Bound states of a network with eight attractive vertices and four leads

The wires are FH, GI, HK of length 1; BC, CD, DG, EF of length 2; AB, CE, GJ, IK, KL of length 3. Half-infinite leads start at B, I, K and L. A continuous ψ has the energy ∫ψ′² + Σαψ(vertex)², with α = −2 at D, E, F, G, H, K and L; α = −1 at I; α = 0 at A, B, C and J. Count the levels λ = −κ² below the continuum, and bound them.

Bounds on λ and κ are rounded outwards (lower ones down, upper ones up), and for the supersolution κ coth κℓ is rounded down and κ/sinh κℓ up. Percentages and factors come from the printed bounds, and are rounded up.

For given vertex values, named after the vertices, the least energy is approached with ψ linear on the wires and nearly constant on the leads:

A²/3 + 5B²/6 + 4C²/3 − D² − 7E²/6 − F²/2 − G²/6 + I²/3 + J²/3 − K²/3 − 5L²/3 − 2AB/3 − BC − CD − 2CE/3 − DG − EF − 2FH − 2GI − 2GJ/3 − 2HK − 2IK/3 − 2KL/3
= (1/3)(A − B)² + (1/2)(B − C)² + (1/3)(J − G)² − (5/3)(L + K/5)² + (5/6)(C − 3D/5 − 2E/5)² − (13/10)(D + 2E/13 + 5G/13)² − (33/26)(E + 13F/33 − 2G/33)² − (10/33)(F + G/10 + 33H/10)² − (3/10)(G − H/3 + 10I/3)² + (10/3)(H − I/10 − 3K/10)² + (109/30)(I − 13K/109)² − (337/545)K².

With six negative squares, there are exactly six negative levels.

Cutting every wire at its midpoint lowers all levels, and forcing ψ = 0 at a vertex's neighbours raises the lowest. Either way, each attractive vertex is left at the centre of a star, whose κ solves one equation.

vertex | cut star | pinned star
D | κ[2 tanh(κ)] = 2, κ ≤ 1.2 | κ[2 coth(2κ)] = 2, κ ≥ 0.957
E | κ[tanh(κ) + tanh(3κ/2)] = 2, κ ≤ 1.142 | κ[coth(2κ) + coth(3κ)] = 2, κ ≥ 0.977
F | κ[tanh(κ/2) + tanh(κ)] = 2, κ ≤ 1.362 | κ[coth(κ) + coth(2κ)] = 2, κ ≥ 0.742
G | κ[tanh(κ/2) + tanh(κ) + tanh(3κ/2)] = 2, κ ≤ 0.96 | κ[coth(κ) + coth(2κ) + coth(3κ)] = 2, κ ≥ 0.293
H | κ[2 tanh(κ/2)] = 2, κ ≤ 1.544 | unbound: Σ1/ℓ = 2 ≥ 2
I | κ[1 + tanh(κ/2) + tanh(3κ/2)] = 1, κ ≤ 0.524 | unbound: Σ1/ℓ = 4/3 ≥ 1
K | κ[1 + tanh(κ/2) + 2 tanh(3κ/2)] = 2, κ ≤ 0.693 | κ[1 + coth(κ) + 2 coth(3κ)] = 2, κ ≥ 0.221
L | κ[1 + tanh(3κ/2)] = 2, κ ≤ 1.044 | κ[1 + coth(3κ)] = 2, κ ≥ 0.997

So −2.39 ≤ λ₁ ≤ −0.994.

For given vertex values, the least energy plus κ²∫ψ² is a quadratic form. Its matrix Q has the diagonal α + κ×(leads) + Σκ coth κℓ and the off-diagonals −κ/sinh κℓ. At κ = 1.29, (κ coth κℓ, κ/sinh κℓ) is (1.501, 0.769) for ℓ = 1; (1.304, 0.197) for ℓ = 2; (1.291, 0.054) for ℓ = 3. Rounded down and applied to (1, 1, 1, 1, 17, 50, 1, 47, 1, 1, 11, 2), Q gives

A: 1.291×1 − 0.054×1 = 1.237
B: 3.885×1 − 0.054×1 − 0.197×1 = 3.634
C: 3.899×1 − 0.197×(1 + 1) − 0.054×17 = 2.587
D: 0.608×1 − 0.197×(1 + 1) = 0.214
E: 0.595×17 − 0.054×1 − 0.197×50 = 0.211
F: 0.805×50 − 0.197×17 − 0.769×47 = 0.758
G: 2.096×1 − 0.197×1 − 0.769×1 − 0.054×1 = 1.076
H: 1.002×47 − 0.769×(50 + 11) = 0.185
I: 3.082×1 − 0.769×1 − 0.054×11 = 1.719
J: 1.291×1 − 0.054×1 = 1.237
K: 3.373×11 − 0.769×47 − 0.054×(1 + 2) = 0.798
L: 0.581×2 − 0.054×11 = 0.568

Such a positive vector with no negative row (a supersolution) makes Q positive semidefinite, so λ₁ ≥ −1.6641. In general Q has one negative pivot for each level below −κ². Take the pivots from A to L.

At κ = 1.284 they are 1.29, 3.87, 3.87, 0.588, 0.584, 0.729, 2.01, 0.181, 2.77, 1.28, 0.075, 0.529, and at 1.283 the negative one is K's −0.012, so −1.6487 ≤ λ₁ ≤ −1.6460.
At κ = 1.012 they are 1.02, 3.07, 3.09, 0.072, 0.061, −0.855, 0.362, 1.42, 0.286, 0.793, 1.81, 0.023, and at 1.011 the negative ones are F's −0.90 and J's −9.2×10⁻⁵, so −1.0242 ≤ λ₂ ≤ −1.0221.
At κ = 1.001 they are 1.01, 3.04, 3.06, 0.052, 0.039, −1.58, −0.10, 1.41, 7.89, 1.03, 1.68, 0.0010, and at 1 the negative ones are F's −1.7, G's −0.16 and L's −0.0010, so −1.0021 ≤ λ₃ ≤ −1.0000.
At κ = 0.962 they are 0.968, 2.92, 2.95, −0.020, −0.027, 3.40, 5.43, 0.333, 2.07, 0.966, −0.074, 0.087, and at 0.961 the negative ones are D's −0.022, E's −0.029, K's −0.18 and L's −0.0080, so −0.9255 ≤ λ₄ ≤ −0.9235.
At κ = 0.605 they are 0.638, 1.90, 2.00, −0.632, −0.657, 0.081, 0.726, −10.7, 0.147, 0.116, −0.029, 0.646, and at 0.604 the negative ones are D's −0.63, E's −0.66, H's −11, K's −0.43 and L's −0.66, so −0.3661 ≤ λ₅ ≤ −0.3648.
At κ = 0.294 they are 0.416, 1.06, 1.32, −1.06, −1.08, −0.209, 0.216, 4.66, −3.81, 0.494, −0.064, 0.059, and at 0.293 the negative ones are D's −1.1, E's −1.1, F's −0.21, I's −3.8, K's −0.067 and L's −0.0017, so −0.08644 ≤ λ₆ ≤ −0.08584.

Against those upper bounds, κ² of the deepest cut stars overstates the binding energies by at most 45%, 82%, 44%, 42%, a factor of 3.0 and a factor of 11, and the supersolution, with κ set just above the numerical ground state's, overstates the first by at most 1.1%.